Seven quantum particles joined as a network of 9 bonds: bounds from springs

Seven distinguishable particles of mass 1, except that number 4 has mass 10, move in the three-dimensional continuum at zero total momentum. They are bonded along 15, 16, 17, 24, 25, 34, 35, 45, 56, and H = Σpᵢ²/2mᵢ + Σ_bonds v(r), with ħ = 1. Bound the ground-state energy E for v = −1/r and v = r.

Bounds are rounded outwards (lower ones down, upper ones up), and the constants in their formulas in the safe direction. Percentages come from the printed numbers.

If the kinetic energy is at least Σap², with each p conjugate to its bond, then E is at least the sum of the lowest levels e(a) of ap² + v. The naive split divides each particle's 1/2m equally among its bonds. Any springs kr²/2 on the bonds give a split that wastes nothing: if their ground state has ⟨r²⟩ = (3/2)D on a bond, then a = kD²/2 and p = Σₗ⟨rₗ·r⟩pₗ/⟨r²⟩ (optimized Hall–Post). In the tables D, a and e are rounded down in turn, and sums count each bond of a row. For k = 1 the normal modes' z = ω² solve (z − 2)(10z⁵ − 133z⁴ + 606z³ − 1147z² + 874z − 192) = 0, and are 0.360, 1.22, 1.91, 2, 3.83, 5.98, so Σω = ΣD ≈ 8.903.
bonds | naive a | D | a
15 | 1/6 + 1/10 = 4/15 | 1.02041 | 0.52061
16 | 1/6 + 1/4 = 5/12 | 1.12121 | 0.62855
17 | 1/6 + 1/2 = 2/3 | 1.32271 | 0.87478
24, 34 | 1/4 + 1/60 = 4/15 | 0.81214 | 0.32978
25, 35 | 1/4 + 1/10 = 7/20 | 1.05609 | 0.55766
45 | 1/60 + 1/10 = 7/60 | 0.63603 | 0.20226
56 | 1/10 + 1/4 = 7/20 | 1.06627 | 0.56846

For v = −1/r, scaling gives e(a) = −0.25/a. The best springs obey k ∝ 1/D^(3/2), solved by iteration (0.06 s) and rounded.
bond | naive e | e at k = 1 | tuned k | D | a | e
15 | −0.9375 | −0.4803 | 0.23 | 2.1289 | 0.5212 | −0.4797
16 | −0.6000 | −0.3978 | 0.17 | 2.6211 | 0.5839 | −0.4282
17 | −0.3750 | −0.2858 | 0.067 | 4.8634 | 0.7923 | −0.3156
24 (×2) | −0.9375 | −0.7581 | 0.64 | 1.0822 | 0.3747 | −0.6673
25 (×2) | −0.7143 | −0.4484 | 0.38 | 1.5212 | 0.4396 | −0.5687
45 | −2.1429 | −1.2361 | 1 | 0.8023 | 0.3218 | −0.7769
56 | −0.7143 | −0.4398 | 0.22 | 2.2125 | 0.5384 | −0.4644
Summing over bonds gives E ≥ −8.0733 (naive), −5.2528 (k = 1) and −4.9368 (tuned k). Parabolas α + 0.33 kr²/2 that touch v lie above it, so envelope theory gives Σα + (3/2)Σω ≤ −6.5808 + 7.6376 × √0.33, and E ≤ −2.1933. A Gaussian with variances sD has ⟨H⟩ ≤ 1.9094/s − 5.6563/√s, so E ≤ −4.1889 at s = 0.456. Write it as exp(−ρ²/4s). Any function of this hyperradius ρ sees at most −0.42432∇² − 22.981/ρ in 18 dimensions, the operator that reproduces those terms, so E ≤ −4.3067.
Thus −4.9368 ≤ E ≤ −4.3067. Relative to the best upper bound, the three splits fall short by 87%, 22% and 15%, and the envelope misses by 49%. Tuning the springs closes 33% of the gap left at k = 1.

For v = r, scaling gives e(a) ≥ 2.3381 a^(1/3). The best springs obey k ∝ 1/√D, solved by iteration (0.05 s) and rounded.
bond | naive e | e at k = 1 | tuned k | D | a | e
15 | 1.504 | 1.88090 | 0.76 | 1.17487 | 0.52452 | 1.88560
16 | 1.746 | 2.00282 | 0.72 | 1.31537 | 0.62287 | 1.99677
17 | 2.042 | 2.23612 | 0.64 | 1.64387 | 0.86473 | 2.22752
24 (×2) | 1.504 | 1.61536 | 0.88 | 0.88195 | 0.34224 | 1.63546
25 (×2) | 1.647 | 1.92450 | 0.76 | 1.17480 | 0.52445 | 1.88551
45 | 1.142 | 1.37246 | 1 | 0.67949 | 0.23085 | 1.43429
56 | 1.647 | 1.93685 | 0.74 | 1.23275 | 0.56227 | 1.92979
Summing over bonds gives E ≥ 14.383 (naive), 16.50887 (k = 1) and 16.51591 (tuned k). Parabolas α + 0.988 kr²/2 that touch v lie above it, so envelope theory gives Σα + (3/2)Σω ≤ 5.832 + 11.733 × √0.988, and E ≤ 17.495. A Gaussian with variances sD has ⟨H⟩ ≤ 2.93316/s + 15.1496 √s, so E ≤ 16.564 at s = 0.531. Functions of its hyperradius see at most −0.651814∇² + 3.62071 ρ in 18 dimensions, so E ≤ 16.553.
Thus 16.51591 ≤ E ≤ 16.553. Relative to the best upper bound, the three splits fall short by 13%, 0.27% and 0.22%, and the envelope misses by 5.7%. Tuning the springs closes 16% of the gap left at k = 1.